7 repelling beads joined by 9 springs

Classical beads a to g move in a plane. Each of the springs ab, bc, bd, bf, bg, cd, ce, ef, fg has the energy r²/2, and each of the 21 pairs of beads adds 1/r, r being their distance. Springs can cross. Enclose the lowest energy E₀.

Bounds are rounded outwards (lower ones down, upper ones up), the best c down, and energies in other dimensions up. Unless stated otherwise, gaps come from the printed bounds.

For any w > 0, 1/r ≥ m(w) − wr²/2 with m = (3/2)w^(1/3), and equality at w = 1/r³. Giving each pair a weight w leaves Σ m(w) plus a quadratic form in the positions, with the matrix Ω = L − L(w), where L is the springs' graph Laplacian and L(w) that of the weights. So Ω ⪰ 0 proves E₀ ≥ Σ m(w).

Equal weights. The degrees are 1, 5, 3, 2, 2, 3, 2, and det(λ − L) = λ(λ² − 5λ + 5)(λ⁴ − 13λ³ + 55λ² − 86λ + 42). Its lowest nonzero root, 0.9217, must cover the eigenvalue 7w of L(w), so w = 0.1316 (rounded down) and E₀ ≥ 16.02.

Paths. There are 9, 11, 1 pairs at graph distances D = 1, 2, 3. Try w = c/D³. By Cauchy–Schwarz a pair's r² is at most D times the sum of r² along a shortest path, so it loads each spring there by c/D², shared equally among such paths. The loads, divided by c, are
ab: 1 + 4/4 + 1/9 = 2.1111
bc bf: 1 + 3/4 + (1/2)/9 = 1.8056
bd bg: 1 + 3/4 = 1.75
ce ef: 1 + 2/4 + (1/2)/9 = 1.5556
cd fg: 1 + 1/4 = 1.25
Loads up to 1 keep Ω ⪰ 0, so c ≈ 0.4737. The unrounded c gives m ≈ 1.1693, 0.5846, 0.3898 and E₀ ≥ 17.34. Testing Ω directly allows c = 0.5931, for 18.69.

Free weights. E is convex in the Gram matrix of the beads, so its minimum in 6 dimensions is easy to find, and its unrounded distances give the best w, here rounded down.
pairs | D | r | w | m | r in 2D
ab | 1 | 1.359 | 0.398 | 1.1034 | 1.36
bc bf | 1 | 1.262 | 0.497 | 1.1882 | 1.27
bd bg | 1 | 1.244 | 0.519 | 1.2054 | 1.25
cd fg | 1 | 1.038 | 0.892 | 1.4439 | 1.03
ce ef | 1 | 1.186 | 0.599 | 1.2644 | 1.18
ac af | 2 | 2.463 | 0.0669 | 0.6089 | 2.49
ad ag | 2 | 1.931 | 0.138 | 0.7751 | 1.90
be | 2 | 1.890 | 0.148 | 0.7934 | 1.90
cf | 2 | 1.553 | 0.267 | 0.9659 | 1.55
cg df | 2 | 2.210 | 0.0926 | 0.6786 | 2.22
de eg | 2 | 2.201 | 0.0937 | 0.6813 | 2.20
dg | 2 | 2.452 | 0.0678 | 0.6116 | 2.49
ae | 3 | 3.220 | 0.0299 | 0.4656 | 3.26
Ω has the diagonal 0.162, 2.422, 0.586, 0.197, 0.437, 0.586, 0.197, and exact elimination finds only the positive pivots 0.162, 0.189, 0.214, 0.004, 0.02, 0.004. So E₀ ≥ 19.631. Weights of 14 digits (<0.01 s) give 19.64160, and with the best of 150 descents in 2D,
19.64160 ≤ E₀ ≤ 19.64248.

Relative to the upper bound, the gap is 18% with equal weights, 12% with paths, 4.8% with the best c and 0.0045% with free weights. The relaxed optimum spans 3 dimensions (numerically), with Σx² = 6.27, 4.21, 0.165 along its principal axes. The trial has Σx² = 6.43, 4.28. Of the gap, from unrounded values, 13.3% is the quadratic form Ω, and the tangents lose 86.7%, led by the rows of ad (34.3%), dg (13.1%) and ac (12.2%). The best energies found in 1D (23.9024) and in 3D (19.6417) obey the same bound.